Rydberg blockade on a ring of 21, at detuning Δ = 2

21 atoms are numbered around a ring, and first and second neighbours are blockaded. No such pair may be doubly excited. In units of half the Rabi frequency, H = −Σ σˣᵢ − Δk on the allowed configurations, where k counts excited atoms and Δ = 2. Bound the lowest energy E₀.

Bounds, including those on Hψ/ψ, ⟨k⟩ and the cliques' levels, are rounded outwards (lower ones down, upper ones up). Widths come from the printed bounds.

Keeping the blockade only inside the cliques {1,2,21}, {3,4,5}, {6,7,8}, {9,10,11}, {12,13,14}, {15,16,17}, {18,19,20} enlarges the space, which can only lower the energy. Each clique is then a superatom whose drive grows as √size, with lowest level −(2 + √(4 + 4×3))/2 = −3, so E₀ ≥ −7×3 = −21.

Off-diagonal elements are ≤ 0, so E₀ ≥ min Hψ/ψ for any ψ > 0 (Barta). The N(k) configurations with k excitations leave at most F(k) atoms free to be excited. Take ψ = 1ᵏ. Then Hψ/ψ (last column) is lowest for an excited set that leaves the most free:
k | N | such a set | its free atoms | F | −k − 2k − F ≥
0 | 1 | {} | {1…21} | 21 | −21
1 | 21 | {1} | {4…19} | 16 | −19
2 | 168 | {1,4} | {7…19} | 13 | −19
3 | 637 | {1,4,7} | {10…19} | 10 | −19
4 | 1155 | {1,4,7,10} | {13…19} | 7 | −19
5 | 882 | {1,4,7,10,13} | {16,17,18,19} | 4 | −19
6 | 196 | {1,4,7,10,13,16} | {19} | 1 | −19
7 | 3 | {1,4,7,10,13,16,19} | {} | 0 | −21
So this ψ gives E₀ ≥ −21.00. From above, ψ = 1ᵏ weights the rows by N×1ᵏ ≈ 1, 21, 168, 637, 1155, 882, 196, 3. The unrounded weights give ⟨k⟩ ≥ 4.079, so E₀ ≤ −(2 + 2/1)⟨k⟩ ≤ −16.31.

Now let ψ be any function of k. Barta gives E₀ ≥ −19.1 if every ratio r(k) = ψ(k+1)/ψ(k) has F(k)r(k) ≤ 19.1 − 2k − k/r(k−1). Rounding each down:
  r(0) = 19.1/21 → 0.909
  r(1) = (19.1 − 2 − 1/0.909)/16 → 0.999
  r(2) = (19.1 − 4 − 2/0.999)/13 → 1.007
  r(3) = (19.1 − 6 − 3/1.007)/10 → 1.012
  r(4) = (19.1 − 8 − 4/1.012)/7 → 1.021
  r(5) = (19.1 − 10 − 5/1.021)/4 → 1.05
  r(6) = (19.1 − 12 − 6/1.05)/1 → 1.385
and finally 19.1 − 14 − 7/1.385 ≈ 0.046 ≥ 0. This is a tridiagonal eigenproblem with squared off-diagonals (k+1)F(k) = 21, 32, 39, 40, 35, 24, 7. Rayleigh's upper bound replaces F(k) by its mean (k+1)N(k+1)/N(k), giving 21, 2²×168/21 ≈ 32.0, 3²×637/168 ≈ 34.1, 4²×1155/637 ≈ 29.0, 5²×882/1155 ≈ 19.1, 6²×196/882 ≈ 8.00, 7²×3/196 ≈ 0.750.

Barta's and Rayleigh's bounds, each optimized separately, with parameters counted after symmetry and widths relative to the 3.104 that driving provably gains below −14:
  ψ(k), from the two tridiagonal eigenvalues (7 parameters): [−19.0955, −16.4171], 86%
  × a factor per free atom (8 parameters): [−17.8312, −16.7673], 34%
  × pair factors at distance 2 in the blockade graph (9 parameters): [−17.5590, −16.8436], 23%
  eigenvector (all 3063 configurations): [−17.1041, −17.1040]

Elsewhere ψ(k) gives [−4.28, −4.21] at Δ = −4, [−10.99, −9.81] at Δ = 0 and [−140.36, −140.03] at Δ = 20. For large Δ the ends approach −7Δ − 7/Δ and −7Δ − 0.750/Δ.